A particle in a polyiamond of 39 triangles

·· ▼A ▲B ▼C ▲D ▼E ▲F ·· ·· ··
▼G ▲H ▼I ▲J ▼K ▲L ▼M ▲N ▼O ··
▲P ▼Q ▲R ▼S ▲T ▼U ▲V ▼W ▲X ▼Y
▼Z ▲a ▼b ▲c ▼d ▲e ▼f ▲g ·· ··
▲h ▼i ▲j ▼k ▲l ▼m ·· ·· ·· ··

These equilateral triangles of side 1 are joined along their common edges. Bound the lowest eigenvalue λ₁ of the continuum −∇² with hard walls. Which corners limit the accuracy?

Bounds are rounded outwards (lower ones down, upper ones up), and the tabulated levels μ are rounded down. Gaps come from the printed bounds.

The area is 39√3/4, so Faber–Krahn gives λ₁ ≥ 1.075. Along the three lattice directions, chord lengths ℓ are at most (5, 5, 5) in J, S and T; (5, 5, 4) in I, K, L, R, U and d; (5, 4, 4) in H, Q, V, b, c and e. Each chord costs at least π²/ℓ², |∇ψ|² is 2/3 of the three squared derivatives' sum, and no triangle, listed or not, has a smaller Σ1/ℓ² than the first, so λ₁ ≥ (2π²/3)(1/25 + 1/25 + 1/25) ≥ 0.7895.

Crouzeix–Raviart functions are linear on each triangle and match only at edge midpoints. Their lowest level μ obeys μu = 16u − 4s, where s sums u over the other edges of an edge's two triangles. By Collatz–Wielandt, the largest s/u for any positive u on the 48 inner edges bounds μ from below:

edge | u | s | s/u ≤
AB | 18 | 24 + 42 = 66 | 3.667
BC | 24 | 18 + 42 + 29 = 89 | 3.709
BI | 42 | 18 + 24 + 48 + 67 = 157 | 3.739
CD | 29 | 24 + 27 + 54 = 105 | 3.621
DE | 27 | 29 + 54 + 16 = 99 | 3.667
DK | 54 | 29 + 27 + 74 + 71 = 201 | 3.723
EF | 16 | 27 + 31 = 58 | 3.625
FM | 31 | 16 + 59 + 40 = 115 | 3.710
GH | 25 | 48 + 45 = 93 | 3.720
HI | 48 | 42 + 25 + 45 + 67 = 179 | 3.730
HQ | 45 | 25 + 48 + 33 + 62 = 168 | 3.734
IJ | 67 | 42 + 48 + 74 + 84 = 248 | 3.702
JK | 74 | 54 + 67 + 84 + 71 = 276 | 3.730
JS | 84 | 67 + 74 + 82 + 90 = 313 | 3.727
KL | 71 | 54 + 74 + 59 + 78 = 265 | 3.733
LM | 59 | 31 + 71 + 78 + 40 = 220 | 3.729
LU | 78 | 71 + 59 + 87 + 73 = 290 | 3.718
MN | 40 | 31 + 59 + 21 + 37 = 148 | 3.700
NO | 21 | 40 + 37 = 77 | 3.667
NW | 37 | 40 + 21 + 51 + 26 = 138 | 3.730
PQ | 33 | 45 + 16 + 62 = 123 | 3.728
PZ | 16 | 33 + 26 = 59 | 3.688
QR | 62 | 45 + 33 + 82 + 70 = 230 | 3.710
RS | 82 | 84 + 62 + 70 + 90 = 306 | 3.732
Rb | 70 | 62 + 82 + 51 + 65 = 260 | 3.715
ST | 90 | 84 + 82 + 87 + 83 = 336 | 3.734
TU | 87 | 78 + 90 + 83 + 73 = 324 | 3.725
Td | 83 | 90 + 87 + 70 + 63 = 310 | 3.735
UV | 73 | 78 + 87 + 51 + 54 = 270 | 3.699
VW | 51 | 37 + 73 + 54 + 26 = 190 | 3.726
Vf | 54 | 73 + 51 + 48 + 28 = 200 | 3.704
WX | 26 | 37 + 51 + 7 = 95 | 3.654
XY | 7 | 26 | 3.715
Za | 26 | 16 + 51 + 29 = 96 | 3.693
ab | 51 | 70 + 26 + 29 + 65 = 190 | 3.726
ai | 29 | 26 + 51 + 13 + 18 = 108 | 3.725
bc | 65 | 70 + 51 + 70 + 50 = 241 | 3.708
cd | 70 | 83 + 65 + 50 + 63 = 261 | 3.729
ck | 50 | 65 + 70 + 25 + 25 = 185 | 3.700
de | 63 | 83 + 70 + 48 + 34 = 235 | 3.731
ef | 48 | 54 + 63 + 34 + 28 = 179 | 3.730
em | 34 | 63 + 48 + 16 = 127 | 3.736
fg | 28 | 54 + 48 = 102 | 3.643
hi | 13 | 29 + 18 = 47 | 3.616
ij | 18 | 29 + 13 + 25 = 67 | 3.723
jk | 25 | 50 + 18 + 25 = 93 | 3.720
kl | 25 | 50 + 25 + 16 = 91 | 3.640
lm | 16 | 34 + 25 = 59 | 3.688

So μ ≥ 16 − 4×157/42 = 22/21, from BI. Liu's bound 1/λ₁ ≤ 1/μ + (0.1893h)² allows for what such functions miss on triangles of side h. With h = 1 it gives λ₁ ≥ 1.009. From above, take a continuous piecewise linear ψ with these values on the lattice with h = 1/2, where dots lie on the wall:

     ·   ·   ·   ·   ·   ·   ·
       ·   2   4   6   5   4   ·
 ·   ·   ·   7  10  11   9   5   ·   ·   ·
   ·   3   8  13  15  14  11   6   2   ·
     ·   8  14  17  18  15  10   5   ·   ·   ·
   ·   6  13  17  19  17  13   7   2   0   ·
 ·   4  10  15  18  17  14   8   ·   ·   ·
   ·   5  11  14  15  13   8   3   ·
     ·   6   9  11  10   6   ·   ·   ·
   ·   2   4   5   5   4   ·
 ·   ·   ·   ·   ·   ·   ·

With Σψ² = 6369 and Σψψ′ = 17560 over neighbouring pairs, λ₁ ≤ 32(19107 − 17560)/(19107 + 17560) ≤ 1.351. On finer meshes, the same two methods give:

h | edges | μ | lower | upper | gap/upper | time
1/2 | 213 | 1.2124 | 1.199 | 1.340 | 11% | 20 ms
1/4 | 894 | 1.246 | 1.242 | 1.293 | 3.9% | 30 ms
1/8 | 3660 | 1.259 | 1.258 | 1.277 | 1.5% | 80 ms
1/16 | 14808 | 1.26403 | 1.2638 | 1.2711 | 0.57% | 0.7 s (also bounding λ₂ to λ₅)

The finest mesh also proves λ₂ ≥ ρ = 2.88. For a normalized trial state u of energy Λ < ρ and a field σ with div σ = −Λu, let η² = ∫|σ − ∇u|². Lehmann–Goerisch gives 1/λ₁ ≤ 1/Λ + ρη²/(Λ²(ρ − Λ)).

degree | triangles | η² | lower | upper Λ | gap/upper | time
2 | 156 | 0.0132 | 1.253 | 1.277 | 1.9% | 10 ms
4 | 156 | 0.00324 | 1.2636 | 1.26944 | 0.46% | 20 ms
2 | 296, graded | 0.00183 | 1.2657 | 1.26903 | 0.26% | 20 ms
4 | 436, graded | 1.54×10⁻⁵ | 1.267395 | 1.2674235 | 0.0022% | 50 ms

At a corner of angle θ, ψ grows as r to the power 180°/θ. With degree 4 and no grading, the small triangles that touch singular corners hold these shares of η²:

corner shared by | angle | exponent | share
VWXfg | 300° | 3/5 | 38.1%
ABGHI | 300° | 3/5 | 33.6%
NOWXY | 300° | 3/5 | 9.9%
efgm | 240° | 3/4 | 5.8%
GHPQ | 240° | 3/4 | 5.6%
FMNO | 240° | 3/4 | 3.7%
Zahi | 240° | 3/4 | 2.9%
the other four together | – | – | 0.1%

The rest of the mesh holds 0.3%.